Heat-bath dynamics of the paths of a 3-state Markov chain

A doubly infinite sequence of the letters a, b, c is a stationary Markov chain, whose transition matrix is [[2,1,2], [3,0,2], [2,2,1]]/5. At rate 1 each site is redrawn given all the others. Bound the generator's gap Δ in equilibrium.

All bounds are rounded outwards (lower ones down, upper ones up). The percentage width comes from the printed bounds, as does the percentage after “at least”, which is rounded down.

Minus the generator is H = Σhᵢ, with projectors hᵢ = 1 − (conditional average over site i). In each context, with a dot for that site, the odds of a:b:c are
4:3:4 in a·a
1:0:2 in a·b
2:1:1 in a·c
3:0:2 in b·a
3:0:4 in b·b
3:0:1 in b·c
2:3:1 in c·a
1:0:1 in c·b
4:4:1 in c·c
The moves connect all fillings of 2 or more sites, so only constants are invariant.

Path coupling gives Δ ≥ κ if a one-site difference between two copies always heals faster, by κ, than it spreads. The same update rule extends to forbidden configurations, so the copies may pass through those. The difference heals at rate 1, and spreads at the total variation by which it shifts a neighbour's law. When the site beyond is a, b, c, that is:
difference | left | right | worst total
a/b | 10/33, 6/35, 1/2 | 3/11, 2/21, 1/4 | 17/22
a/c | 3/22, 3/20, 1/9 | 5/22, 1/6, 7/36 | 83/220
b/c | 5/12, 9/28, 4/9 | 1/2, 1/14, 4/9 | 17/18
So κ = 1 − 17/18 = 1/18.

On 2 free sites (in parentheses) between fixed ones, the slowest blocks of H are
c(aa,ab,ac,ba,bc,ca,cb,cc)a: [[1290,−270,−360,−495,0,−165,0,0], [−360,1215,−360,0,0,0,−495,0], [−360,−270,1180,0,−440,0,0,−110], [−330,0,0,891,−396,−165,0,0], [0,0,−440,−594,1144,0,0,−110], [−330,0,0,−495,0,1485,−495,−165], [0,−495,0,0,0,−330,990,−165], [0,0,−440,0,−440,−330,−495,1705]]/990, characteristic polynomial x(x − 2)³(11880x⁴ − 47520x³ + 68654x² − 42268x + 9279), eigenvalues 0, 0.541, 0.900, 1.10, 1.46, …
c(aa,ab,ac,ba,bc,ca,cb,cc)c: [[42,−9,−9,−18,0,−6,0,0], [−18,45,−9,0,0,0,−18,0], [−18,−9,47,0,−16,0,0,−4], [−12,0,0,27,−9,−6,0,0], [0,0,−16,−27,47,0,0,−4], [−12,0,0,−18,0,50,−16,−4], [0,−18,0,0,0,−16,38,−4], [0,0,−16,0,−16,−16,−16,64]]/36, characteristic polynomial x(x − 2)³(15552x⁴ − 62208x³ + 90240x² − 56064x + 12505), eigenvalues 0, 0.565, 0.908, 1.09, 1.43, …

A short certificate, checked exactly, is M = {h₁,h₂} + ΣᵢΣ_P aᵢ(P) Pᵢ ≥ 0, where h = ΣP, with one projector P for each context:
context | a₁, a₂ | 1 − Σa
a·a | 0.3, 0.51 | 0.19
a·b | 0.73, 0.08 | 0.19
a·c | 0.35, 0.46 | 0.19
b·a, b·c, c·b | 0.8, 0.01 | 0.19
b·b | 0.2, 0.61 | 0.19
c·a, c·c | 0.45, 0.36 | 0.19
The anticommutators have total weight 1 at distance 1, as in H², and farther terms commute and have products ≥ 0. So the translates of M add up to at most H² − 0.19H, and Δ ≥ 0.19.

The transfer matrix on a, b, c is [[2,1,2], [3,0,2], [2,2,1]]/5. From (5x + 1)²(x − 1) = 0 its top eigenvalue is 1, with left vector (4, 2, 3) and right (1, 1, 1). So P(aa) = 8/45, P(ab) = 4/45, P(ac) = 8/45, P(ba) = 2/15, P(bc) = 4/45, P(ca) = 2/15, P(cb) = 2/15, P(cc) = 1/15.

Upper bounds. A test function Σₓe^(ikx)uₓ gives Δ ≤ f/S, its Dirichlet form over its variance, per site. Below, [w] is 1 where the string w occurs and 0 elsewhere. For u = [b] − [c] at k = π, f sums probability × rate × |change|² over one direction of each move that contributes: a(b→a)a 4/75 × 4/11 × 1; a(b→a)c 8/225 × 1/2 × 1; a(c→a)a 16/225 × 4/11 × 1; a(c→a)b 16/225 × 1/3 × 1; a(c→a)c 8/225 × 1/2 × 1; a(c→b)a 16/225 × 3/11 × 4; a(c→b)c 8/225 × 1/4 × 4; b(c→a)a 8/225 × 3/5 × 1; b(c→a)b 8/225 × 3/7 × 1; b(c→a)c 4/225 × 3/4 × 1; c(b→a)a 2/25 × 1/3 × 1; c(b→a)c 4/75 × 4/9 × 1; c(c→a)a 2/75 × 1/3 × 1; c(c→a)b 2/75 × 1/2 × 1; c(c→a)c 1/75 × 4/9 × 1; c(c→b)a 2/75 × 1/2 × 4; c(c→b)c 1/75 × 4/9 × 4. S is the Fourier sum of the covariances at all distances, and both come from unrounded values. The best few distinct bounds from each length of string, with k the best multiple of π/2 or π/3 for each u:
u | mean | covariance at distance 0, 1, … | k | S | f | Δ ≤
[b] | 2/9 | 14/81, −4/81, 26/2025 | π | 11/36 | 1003/7425 | 0.443
[c] | 1/3 | 2/9, −2/45, 2/225 | π | 1/3 | 1857/9625 | 0.579
[a] − [b] | 2/9 | 50/81, −38/405, 26/2025 | π | 5/6 | 0.543 | 0.652
[b] − [c] | −1/9 | 44/81, −68/405, 92/2025 | π | 1 | 0.4231 | 0.424
[ba] | 2/15 | 26/225, −4/225, −2/1125 | π | 43/300 | 0.1287 | 0.898
[cb] | 2/15 | 26/225, −4/225, 4/1125 | π | 4/25 | 64/525 | 16/21
[acb] | 16/225 | 0.0661, −256/50625, −256/50625 | 2π/3 | 0.0800 | 0.0973 | 1.22
[cba] | 2/25 | 46/625, −4/625, −4/625 | 2π/3 | 78/875 | 841/7875 | 841/702
Optimizing u on 2, 3, 4, 5, 6 sites (5, 14, 38, 104, 284 parameters, 0.6 s) gives Δ ≤ 0.4045, 0.39562, 0.39547, 0.39546, 0.39546 at k = π.

Lower bounds. Let εₘ be the least nonzero level of m consecutive terms with the worst fixed boundary. Terms more than 1 apart commute, so their products are ≥ 0, and ‖h‖ ≤ 1. Squaring the block and adding its translates, as Knabe did, then gives Δ ≥ (mεₘ − 1)/(m − 1). Gosset and Mozgunov's weights j(m + 1 − j) on the terms give (35/32)(ε₅ − 1/7) at m = 5. More flexibly, a semidefinite program makes Σᵢⱼhᵢhⱼ/(m − |i − j|) − γΣhᵢ/m + Y⊗1 − 1⊗Y ≥ 0 on the block, where Y acts on the excited states of m − 1 terms, within each class of strings that they connect. Over all translates Y cancels and only distant products are missing, so H² ≥ γH and Δ ≥ γ.
m | largest matrix | εₘ ≥ | that boundary | Knabe | Gosset–Mozgunov | unknowns in Y | γ | seconds
2 | 8 | 0.5405 | c…a | 0.081 | 0.081 | 17 | 0.241 | 0.05
3 | 22 | 0.4930 | a…a | 0.2395 | 0.268 | 178 | 0.382 | 0.1
4 | 60 | 0.4577 | a…a | 0.276 | 0.306 | 1470 | 0.39507 | 2
5 | 164 | 0.4383 | a…a | 0.297 | 0.323 | – | not run | 0.1

What mattered at m = 4. Each version of that inequality is limited by a worst block state (uncertified), whose products at distance 0, 1, … add up to about the best γ, in units of its energy. With Y = 0 it has 11, 32, 40, 17% of its energy on successive terms, whereas Y forces equal shares.
version | % of its energy in the leading contexts | products by distance | γ
Y = 0 | a·a: 35, c·a: 29, a·c: 15, c·c: 13, the rest: 8 | 1.000, −0.736, 0.024, 0.0002 | 0.288
no products beyond distance 1 | a·a: 33, c·a: 31, c·c: 16, a·c: 15, the rest: 5 | 1.000, −0.687 | 0.313
full | a·a: 32, c·a: 28, a·c: 17, c·c: 16, the rest: 7 | 1.000, −0.630, 0.025, 0.0003 | 0.39507

So 0.39507 ≤ Δ ≤ 0.39546, a width of 0.099% of the upper bound. The level ε₅ exceeds Δ by at least 10%.